Random springs in a harmonic star lattice: the zero-point energy

Atoms of mass 1 on the infinite star lattice (the 3.12.12 tiling, whose triangles are joined by link bonds) have one displacement x each. A site has 2 triangle bonds and 1 link bond. A bond costs ½K(x_i − x_j)², with K = 10 (triangle) and 1 (link). Independently, with probability 1/5, each bond has its stiffness multiplied by 1/9.
Bound the quantum ground-state energy per atom, e, with ħ = 1.

Bounds and ranges, including those in percent, are rounded outwards (lower ends down, upper ends up). Gaps and other percentages come from the printed bounds.

Let ξ = 1 or 1/9 be the factor on a bond's stiffness, so that ξ_k = ⟨ξᵏ⟩ = 37/45, 65/81, 2917/3645, 5249/6561. With D the force-constant matrix in mass-weighted coordinates, e = ½ tr √D per atom. This is 2.01134 to 2.01140 if every ξ = 1, and 0.67044 to 0.67047 if every ξ = 1/9. It is jointly concave in the ξ's and, as a trace norm, jointly convex in their square roots. By Jensen's inequality, the uniform crystal with ξ = 37/45 gives e ≤ 1.8239, and that with ξ = 169/225 = ⟨√ξ⟩² gives e ≥ 1.7431. The latter is also the energy of two pure domains, up to rounding.

At most μ₀ = 1 mode per atom can have ω > 0. The moments μ_k = tr Dᵏ per atom are sums over closed walks on the springs. Staying on one has the weight K(1/m_i + 1/m_j), and stepping to another at the same atom ±K/m. Using one bond j times brings a factor ξ_j:
μ₁ = 21ξ₁ = 259/15
μ₂ = 402ξ₂ + 240ξ₁² = 21818/45
μ₃ = 8004ξ₃ + 13320ξ₁ξ₂ − 1400ξ₁³ = 10509140/729
μ₄ = 160008ξ₄ + 352320ξ₁ξ₃ + 183600ξ₂² − 68800ξ₁²ξ₂ − 8000ξ₁⁴ ≈ 437088.5

Now 2e sums ω over the modes, and μ_k sums ω²ᵏ. By Hölder's inequality, e ≤ ½√(μ₀μ₁) ≤ 2.0777 and e ≥ ½√(μ₁³/μ₂) ≥ 1.6292. Polynomials that are nonnegative for ω ≥ 0 and have no odd power beyond ω, summed over the modes, do better:
(ω − 1.5)²(ω − 5.5)²(ω² + 14ω + 57.25) = ω⁶ − 73.25ω⁴ + 2200.9375ω² − 5659.5ω + 3896.578125 ≥ 0, so 11319e ≤ 3896.578125μ₀ + 2200.9375μ₁ − 73.25μ₂ + μ₃, or e ≤ 1.8377.
ω(ω − 4)²(ω − 6)²(31ω³ + 620ω² + 4444ω + 12000) = 31ω⁸ − 3368ω⁶ + 137968ω⁴ − 3200256ω² + 6912000ω ≥ 0, so 13824000e ≥ 3200256μ₁ − 137968μ₂ + 3368μ₃ − 31μ₄, or e ≥ 1.6903.

Such polynomials with n double roots need the moments up to μ_2n, and the best roots are Gauss nodes. The moments are exact, from an expansion in the fluctuations of ξ with the listed number of terms.
n | μ_2n/μ_(2n−1) | terms | e ≥ | e ≤ | gap/upper bound | seconds from n − 1 to n
2 | 30.3 | 51 | 1.7069 | 1.8373 | 7.1% | 0.002
3 | 30.7 | 230 | 1.7377 | 1.7987 | 3.4% | 0.003
4 | 30.9 | 934 | 1.7603 | 1.7934 | 1.8% | 0.007
5 | 30.9 | 3716 | 1.7662 | 1.7902 | 1.3% | 0.02
6 | 31.0 | 14334 | 1.7748 | 1.7876 | 0.72% | 0.04
8 | 31.1 | 208899 | 1.7772 | 1.7853 | 0.45% | 1
10 | 31.1 | 2982191 | 1.7807 | 1.7848 | 0.23% | 21
In all, 1.7807 ≤ e ≤ 1.7848.

The random mixture lies 2.1% to 2.4% above two pure domains. At other probabilities, with n = 9:
probability | μ₁ | μ₂ | e ≥ | e ≤ | excess over domains
0.1 | 287/15 | 75806/135 | 1.8979 | 1.9014 | 1.0% to 1.3%
0.25 | 49/3 | 12094/27 | 1.7187 | 1.7246 | 2.5% to 2.9%
0.5 | 35/3 | 2498/9 | 1.3928 | 1.4033 | 3.8% to 4.7%
0.75 | 7 | 1178/9 | 1.0384 | 1.0508 | 3.2% to 4.5%
0.9 | 4.2 | 814/15 | 0.8157 | 0.8259 | 1.3% to 2.7%